Charge transfer with four strictly correlated electrons on 10 sites of a simple cubic lattice

A finite lattice model has four electrons, at most one per site. The sites are A (0,0,0), B (1,0,0), C (0,1,0), D (5,0,0), E (6,0,0), F (5,0,1), G (6,0,1), H (5,1,1), J (5,2,1), K (5,0,2). The softened Coulomb pair energy 120/(r + 2) is rounded to w = 40, 35, 32, 30, 28, 27, 20, 20, 19, 19, 18, 17, 17, 17, 16, 16, 15, 15, 15 at squared distances r² = 1, 2, 3, 4, 5, 6, 16, 17, 18, 20, 21, 25, 26, 27, 29, 30, 36, 37, 38. For 0 ≤ x ≤ 0.6 the mean occupations are ρ = A x, B 0.2, C x, D 0.5, E 0.5, F 0.5, G 0.9 − x, H 0.5, J 0.3, K 0.6 − x. A plan is a mixture of configurations (lists of occupied sites) with these means, and V(x) is the least mean repulsion of any plan.

The pair energies are
   B  C  D  E  F  G  H  J  K
A 40 40 17 15 17 15 17 16 16
B    35 20 17 20 17 19 18 19
C       17 15 17 15 17 17 16
D          40 40 35 35 28 30
E             35 40 32 27 28
F                40 40 30 40
G                   35 28 35
H                      40 35
J                         28

Lower bounds. For a potential u on the sites, let c be the least of repulsion minus summed u over the 210 configurations. Averaging over a plan gives V(x) ≥ c + Σ u_i ρ_i(x), a line of slope u_A + u_C − u_G − u_K. Each u below is optimal at the stated x, and a configuration that attains c is in brackets.
1. At x = 0, u = (0, 7, 0, 57, 57, 69, 65, 59, 38, 53) has c = 162 − 191 = −29 (AEFG) and Σuρ = 224.1 − 118x, so V ≥ 195.1 − 118x.
2. At x = 0.6, u = (0, 0, 0, 16, 8, 20, 11, 16, 1, 7) has c = 143 − 32 = 111 (ACDH) and Σuρ = 44.4 − 18x, so V ≥ 155.4 − 18x.
3. Lines 1 and 2 cross at x ≈ 0.40, where u = (0, 7, 0, 53, 52, 61, 58, 52, 36, 46) has c = 154 − 163 = −9 (ADGH) and Σuρ = 201 − 104x, so V ≥ 192 − 104x.
4. Lines 1 and 3 cross at x ≈ 0.22, where u = (0, 7, 0, 56, 55, 66, 63, 57, 36, 51) has c = 154 − 176 = −22 (ADGH) and Σuρ = 216.5 − 114x, so V ≥ 194.5 − 114x.
5. Lines 2 and 3 cross at x ≈ 0.43, where u = (0, 7, 0, 24, 17, 31, 22, 24, 8, 18) has c = 154 − 70 = 84 (ADGH) and Σuρ = 82.4 − 40x, so V ≥ 166.4 − 40x.
6. Lines 1 and 4 cross at x = 0.15, where u = (0, 7, 0, 58, 57, 68, 65, 59, 38, 51) has c = 154 − 182 = −28 (ADGH) and Σuρ = 222.9 − 116x, so V ≥ 194.9 − 116x.

Upper bounds. At both ends, and wherever the highest line changes, a plan attains it:
x = 0: 0.5 DGHK + 0.2 BEFG + 0.2 EFGJ + 0.1 EFJK costs 0.5·205 + 0.2·169 + 0.2·200 + 0.1·188 = 195.1.
Lines 1 and 6, x = 0.2/2 = 0.1: 0.3 DGHK + 0.2 BEFH + 0.2 DGJK + 0.1 AEFG + 0.1 CEFG + 0.1 EFGJ costs 0.3·205 + 0.2·163 + 0.2·184 + 0.1·162 + 0.1·162 + 0.1·200 = 183.3.
Lines 6 and 4, x = 0.4/2 = 0.2: 0.3 DGJK + 0.2 AEFG + 0.2 BEFH + 0.1 CDGH + 0.1 CEFH + 0.1 DGHK costs 0.3·184 + 0.2·162 + 0.2·163 + 0.1·154 + 0.1·156 + 0.1·205 = 171.7.
Lines 4 and 3, x = 2.5/10 = 0.25: 0.3 DGJK + 0.2 BEFH + 0.15 AEFG + 0.15 CEFH + 0.1 ADGH + 0.05 CDGH + 0.05 CDGK costs 0.3·184 + 0.2·163 + 0.15·162 + 0.15·156 + 0.1·154 + 0.05·154 + 0.05·148 = 166.
Lines 3 and 5, x = 25.6/64 = 0.4: 0.3 ADGH + 0.2 BEFJ + 0.2 CDGK + 0.2 CEFH + 0.1 AEFJ costs 0.3·154 + 0.2·147 + 0.2·148 + 0.2·156 + 0.1·140 = 150.4.
Lines 5 and 2, x = 11/22 = 0.5: 0.3 AEFJ + 0.2 ADGH + 0.2 BCEF + 0.2 CDGH + 0.1 CDHK costs 0.3·140 + 0.2·154 + 0.2·139 + 0.2·154 + 0.1·150 = 146.4.
x = 0.6: 0.2 ACEF + 0.2 ADFJ + 0.2 BCEH + 0.2 CDGH + 0.1 ADGH + 0.1 AEFJ costs 0.2·139 + 0.2·148 + 0.2·135 + 0.2·154 + 0.1·154 + 0.1·140 = 144.6.
Mixing neighbouring plans attains it in between, so V is exact throughout. Its greatest sag below its end-to-end chord is 11.03, and relative to that the largest gap was 22% with 2 lines, 15% with 3 or 4 and 0.91% with 5.

At a kink two potentials are optimal, so their difference stops a combination of counts n from fluctuating:
x | slope | in every optimal plan
0.1 | −118 → −116 | n(D) − n(F) − 2n(K) = −1, and also n(FK) = 1
0.2 | −116 → −114 | n(ABCK) = 1
0.25 | −114 → −104 | 5n(ABCJ) + 2n(DE) = 7
0.4 | −104 → −40 | 28n(ABC) − n(D) − 2n(F) − 7n(E) − 8n(G) = 19, and also n(EG) = 1
0.5 | −40 → −18 | 11n(AC) + 4n(BJ) + 3n(DH) + 2n(E) = 17, and also n(AC) = 1
For any bias b between −104 and −40, V(x) − bx is least at x = 0.4.